The best order of 8 unequal ions in a linear harmonic trap

8 classical particles move on the x axis: 2 of kind A (charge q = 1, trap energy 0.5x²), 2 of kind B (charge q = 4, trap energy 0.5x²), 3 of kind C (charge q = 6, trap energy 0.5x²) and 1 of kind D (charge q = 9, trap energy 0.5x²). A pair at distance r adds qq′/r. Find the order in the ground state, and enclose its energy E₀.

Bounds, including the cost of other orders, are rounded outwards (lower ones down, upper ones up), and the closest rival's energy down and its slack up. Percentages come from the printed bounds.

Clusters first. Write each trap energy as kx²/2. The k total 8, so Lagrange's identity bounds the trap energy below by Σ_pairs kk′r²/16, and each pair can be minimized alone.
pair | number | energy | best r | minimum
AA | 1 | (1/16)r² + 1/r | 2 | 0.7500
AB | 4 | (1/16)r² + 4/r | 3.175 | 1.8899
AC | 6 | (1/16)r² + 6/r | 3.634 | 2.4764
AD | 2 | (1/16)r² + 9/r | 4.16 | 3.2451
BB | 1 | (1/16)r² + 16/r | 5.04 | 4.7622
BC | 6 | (1/16)r² + 24/r | 5.769 | 6.2403
BD | 2 | (1/16)r² + 36/r | 6.604 | 8.1770
CC | 3 | (1/16)r² + 36/r | 6.604 | 8.1770
CD | 3 | (1/16)r² + 54/r | 7.56 | 10.7150
So E₀ ≥ 144.89. The sum of a triple's three such pair energies has the minimum (certified as below) AAB 4.794 (×2), AAC 5.968 (×3), AAD 7.506 (×1), BAB 8.653 (×2), BAC 10.676 (×12), BAD 13.346 (×4), CAC 13.158 (×6), CAD 16.440 (×6), BBC 18.906 (×3), BBD 22.787 (×1), CBC 22.257 (×6), CBD 26.658 (×6), CCC 27.370 (×1), CCD 32.462 (×3). Each pair lies in 6 triples, and dividing the total by 6 gives E₀ ≥ 151.52. The 70 clusters of 4, divided by 15, give 161.05. The 56 clusters of 5, divided by 20, give 169.02.

In a fixed order each pair energy is convex in x′ − x, so it lies above its tangent at trial positions, a constant force qq′/r². The particles then decouple. With G the net force on one from the others, minimizing kx²/2 − Gx gives E ≥ E_trial − Σ (kx − G)²/(2k) for that whole order. Take CCBAABCD at −6.6, −3.72, −1.55, −0.4, 0.25, 1.38, 3.56, 7.07. For each later particle, a row gives the distance, the pair energy and the force on that particle.
C₁ | 2.88, 12.5, 4.34 | 5.05, 4.75248, 0.941 | 6.2, 0.96774, 0.156 | 6.85, 0.87591, 0.128 | 7.98, 3.00752, 0.377 | 10.16, 3.54331, 0.349 | 13.67, 3.95026, 0.289
C₂ | 2.17, 11.05991, 5.097 | 3.32, 1.80723, 0.544 | 3.97, 1.51134, 0.381 | 5.1, 4.70588, 0.923 | 7.28, 4.94505, 0.679 | 10.79, 5.00463, 0.464
B₃ | 1.15, 3.47826, 3.025 | 1.8, 2.22222, 1.235 | 2.93, 5.46075, 1.864 | 5.11, 4.69667, 0.919 | 8.62, 4.17633, 0.484
A₄ | 0.65, 1.53846, 2.367 | 1.78, 2.24719, 1.262 | 3.96, 1.51515, 0.383 | 7.47, 1.20482, 0.161
A₅ | 1.13, 3.53982, 3.133 | 3.31, 1.81269, 0.548 | 6.82, 1.31965, 0.193
B₆ | 2.18, 11.00917, 5.05 | 5.69, 6.32689, 1.112
C₇ | 3.51, 15.38462, 4.383
particle | G | kx | slack
C₁ | −6.58 | −6.6 | 0.00020
C₂ | −3.748 | −3.72 | 0.00039
B₃ | −1.489 | −1.55 | 0.0019
A₄ | −0.448 | −0.4 | 0.0012
A₅ | 0.237 | 0.25 | 8.5×10⁻⁵
B₆ | 1.397 | 1.38 | 0.00014
C₇ | 3.545 | 3.56 | 0.00011
D₈ | 7.086 | 7.07 | 0.00013
The rows' pair energies sum to 29.59722 + 29.03404 + 20.03423 + 6.50562 + 6.67216 + 17.33606 + 15.38462, and the trap adds 62.29315. The minimum for CCBAABCD is therefore in [186.8529, 186.8572].

trial for CCBAABCD | lower | upper | gap/E₀
equal spacing 2 from −7, matched to the equilibrium | −5 | 214 | 117%
equilibrium rounded to 0.1 | 186.14 | 186.91 | 0.41%
equilibrium rounded to 0.01 | 186.8529 | 186.8572 | 0.0023%
equilibrium rounded to 0.001 | 186.856811 | 186.856848 | 2.0×10⁻⁵%
Measured from the final upper bound, the cluster bounds leave 22%, 19%, 14% and 9.5%.

The closest rival, CCBABACD, taken at −6.69, −3.83, −1.66, −0.48, 0.62, 1.71, 3.39, 6.93, has the unbalanced forces 0.005, 0.035, −0.026, −0.036, 0.026, 0.042, −0.059, 0.023, so it can't go below its energy less its slack, 187.793 − 0.005 = 187.788. Certifying all 840 orders (up to reflection) at their equilibria, in interval arithmetic, took 1.6 s. The table has the lowest 14 and the highest two.
rank | order | spacings | E, at least
1 | CCBAABCD | 2.88, 2.17, 1.14, 0.65, 1.13, 2.18, 3.51 | 186.856844
2 | CCBABACD | 2.86, 2.16, 1.18, 1.10, 1.09, 1.67, 3.55 | 187.793
3 | CCABABCD | 2.91, 1.68, 1.08, 1.11, 1.17, 2.17, 3.50 | 188.01
4 | CCBBAACD | 2.84, 2.15, 1.69, 1.05, 0.67, 1.64, 3.57 | 188.24
5 | CCBAACBD | 2.87, 2.17, 1.16, 0.66, 1.36, 2.12, 3.24 | 188.40
6 | CCCAABBD | 2.85, 2.44, 1.36, 0.66, 1.16, 1.86, 3.24 | 188.53
7 | CBCAABCD | 2.61, 2.09, 1.38, 0.66, 1.15, 2.18, 3.51 | 188.62
8 | CCAABBCD | 2.93, 1.64, 0.67, 1.03, 1.68, 2.16, 3.48 | 188.67
9 | CBBAACCD | 2.63, 1.84, 1.16, 0.66, 1.34, 2.46, 3.49 | 189.17
10 | CCABBACD | 2.89, 1.67, 1.07, 1.64, 1.08, 1.67, 3.53 | 189.23
11 | CBCABACD | 2.60, 2.08, 1.42, 1.13, 1.09, 1.68, 3.54 | 189.66
12 | CCABACBD | 2.90, 1.68, 1.08, 1.13, 1.41, 2.10, 3.22 | 189.66
13 | CCCABABD | 2.84, 2.43, 1.40, 1.13, 1.06, 1.38, 3.28 | 189.91
14 | CCACABBD | 2.89, 1.72, 1.28, 1.32, 1.21, 1.85, 3.23 | 190.09
839 | ABCCCDBA | 0.91, 1.82, 2.13, 2.14, 2.53, 2.08, 0.90 | 241.52
840 | ABCCDCBA | 0.91, 1.82, 2.13, 2.46, 2.44, 1.81, 0.90 | 243.75
The first equilibrium's energy is at most 186.856845. So 186.856844 ≤ E₀ ≤ 186.856845, and the ground state is CCBAABCD. Any inequivalent order costs at least 0.93 more, about 0.50% of E₀.